Cluster expansion of a lattice gas on the hcp lattice: how to share the energy among clusters

The infinite hcp lattice consists of the integer points (x, y, z) with x − y ≡ 0 mod 3 for even z and x − y ≡ 1 mod 3 for odd z, with metric R² = x² + xy + y² + 2z². Each site has an occupation n = 0 or 1, and H = Σ V nᵢnⱼ + Σ W nᵢnⱼnₖ − Σ μ nᵢ, counting each pair once, with couplings labelled by symmetry class. W₁ acts on every image of the equilateral triangle (0,0,0), (1,1,0), (−1,2,0) (1 per site). W₂ acts on every image of the equilateral triangle (0,0,0), (1,1,0), (1,0,1) (6 per site).

class | R² | example | pairs per site
1 | 3 | (0,0,0) to (1,1,0), Δz = 0 | 3
1′ | 3 | (0,0,0) to (1,0,1), Δz = ±1 | 3

Bound the ground-state energy per site, E₀, for (V₁, V₁′, W₁, W₂, μ) = (3, 1, −1, 1, 33), (3, 2, −1, −1, 7) and (4, −2, 1, 2, 26).

Lower bounds given as decimals are rounded down. Gaps come from the printed bounds.

With spatial averages θ = ⟨n⟩, P = ⟨nᵢnⱼ⟩ and T = ⟨nᵢnⱼnₖ⟩, the energy per site is E = 3V₁P₁ + 3V₁′P₁′ + W₁T₁ + 6W₂T₂ − μθ. If a cluster's energy ε averages to E over its symmetry images, then E₀ ≥ min ε. Equal shares divide each coefficient by the number of such terms in the cluster. Optimized shares, from a linear program, move weight between terms that are congruent under the lattice's symmetries. Consistent marginals also allow differences of congruent products that are not in H, which average to zero too. Every bound is checked exactly on all states. The clusters need not be nested, and a site's letter also stands for its value.

sites | cluster | terms in θ, P₁, P₁′, T₁, T₂ | states up to symmetry
6 | a (0,0,0), b (1,1,0), c (−1,2,0), d (1,0,1), e (−1,1,1), f (0,2,1) | 6, 6, 6, 2, 6 | 13
8 | a (1,0,−1), b (1,−2,0), c (2,−1,0), d (0,0,0), e (3,0,0), f (1,1,0), g (−1,2,0), k (1,0,1) | 8, 9, 6, 3, 6 | 60
9 | a (0,0,0), b (1,1,0), c (−1,2,0), d (1,0,1), e (−1,1,1), f (0,2,1), g (0,0,2), k (1,1,2), l (−1,2,2) | 9, 9, 12, 3, 12 | 74
10 | a (0,0,0), b (1,1,0), c (−1,2,0), d (0,−1,1), e (1,0,1), f (−1,1,1), g (0,2,1), k (0,0,2), l (1,1,2), m (−1,2,2) | 10, 11, 14, 3, 16 | 336
12 | a (1,0,−1), b (−1,1,−1), c (0,2,−1), d (2,−1,0), e (0,0,0), f (−2,1,0), g (1,1,0), k (−1,2,0), l (0,3,0), m (1,0,1), o (−1,1,1), p (0,2,1) | 12, 15, 18, 3, 24 | 484

The 6-site cluster can be checked by hand. The table below lists its states up to symmetry, with their sums of the terms in θ, P₁, P₁′, T₁, T₂, and their energies.
For (3, 1, −1, 1, 33), equal shares for (θ, P₁, P₁′, T₁, T₂) are (−11/2, 3/2, 1/2, −1/2, 1), which gives ε₁ ≥ −18.
For (3, 2, −1, −1, 7), equal shares are (−7/6, 3/2, 1, −1/2, −1), which gives ε₂ ≥ −7/3.
For (4, −2, 1, 2, 26), equal shares are (−13/3, 2, −1, 1/2, 2), which gives ε₃ ≥ −46/3.

abcdef | sums of its terms | 2ε₁ | 6ε₂ | 6ε₃
000000 | 0, 0, 0, 0, 0 | 0 | 0 | 0
000001 | 1, 0, 0, 0, 0 | −11 | −7 | −26
000011 | 2, 1, 0, 0, 0 | −19 | −5 | −40
000111 | 3, 3, 0, 1, 0 | −25 | 3 | −39
001001 | 2, 0, 1, 0, 0 | −21 | −8 | −58
001011 | 3, 1, 2, 0, 1 | −26 | −6 | −66
001100 | 2, 0, 0, 0, 0 | −22 | −14 | −52
001101 | 3, 1, 1, 0, 0 | −29 | −6 | −72
001111 | 4, 3, 2, 1, 1 | −32 | 2 | −65
011011 | 4, 2, 3, 0, 2 | −31 | −4 | −74
011110 | 4, 2, 2, 0, 0 | −36 | 2 | −92
011111 | 5, 4, 4, 1, 3 | −34 | 4 | −67
111111 | 6, 6, 6, 2, 6 | −32 | 6 | −42

For (3, 1, −1, 1, 33), take vacancies only at (0,0,0), (0,2,1), with periods (0,0,2), (2,2,0), (−2,4,0) (8-site cell, D0₁₉ order). Its moments (θ, P₁, P₁′, T₁, T₂) are (3/4, 1/2, 1/2, 1/4, 1/4), so E₀ ≤ −35/2. The table gives a lowest state of each cluster under equal shares, and its lower bounds. Gaps, in brackets, are relative to the ordering energy (a uniformly random configuration’s energy minus this one’s), −103/8 + 35/2 = 37/8. Consistent marginals gain nothing over optimized shares on these clusters. An entry “same” repeats the bound to its left.

sites | lowest state | equal | optimized
6 | 011110 | −18 (11%) | same
8 | 11001111 | −87/4 (92%) | −35/2
9 | 111001111 | −55/3 (18%) | −18 (11%)
10 | 1111001111 | −20.122 (57%) | −35/2
12 | 111101001111 | −1249/60 (72%) | −35/2

So E₀ = −35/2. On 8 sites equal shares pick 11001111, which, averaged over the cluster's symmetries, gives ⟨c⟩ = 1/3 but ⟨a⟩ = 1, although these are congruent.

For (3, 2, −1, −1, 7), take particles only at (0,0,0), (0,2,1), with periods (0,0,2), (2,2,0), (−2,4,0) (8-site cell, D0₁₉ order). Its moments are (1/4, 0, 0, 0, 0), so E₀ ≤ −7/4. Gaps, in brackets, are relative to the ordering energy, −5/8 + 7/4 = 9/8. Consistent marginals gain nothing over optimized shares on these clusters.

sites | lowest state | equal | optimized
6 | 001100 | −7/3 (52%) | same
8 | 11001011 | −35/8 (233%) | −7/4
9 | 001100001 | −7/3 (52%) | same
10 | 0010100001 | −21/10 (31%) | −7/4
12 | 001101000001 | −7/3 (52%) | −7/4

So E₀ = −7/4.

For (4, −2, 1, 2, 26), take vacancies only where x ≡ 0 mod 3 (6-site cell, space group Cmcm). Its moments are (2/3, 1/3, 4/9, 0, 2/9), so E₀ ≤ −40/3. Gaps, in brackets, are relative to the ordering energy, −79/8 + 40/3 = 83/24. Consistent marginals gain nothing over optimized shares on these clusters.

sites | lowest state | equal | optimized
6 | 011110 | −46/3 (58%) | same
8 | 11001111 | −113/6 (159%) | −40/3
9 | 011110011 | −46/3 (58%) | same
10 | 1011001101 | −15.133 (52%) | −40/3
12 | 111101001111 | −481/30 (78%) | −40/3

So E₀ = −40/3.

The linear programs for the two largest clusters took 0.2 s on 10 sites and 0.2 s on 12 sites.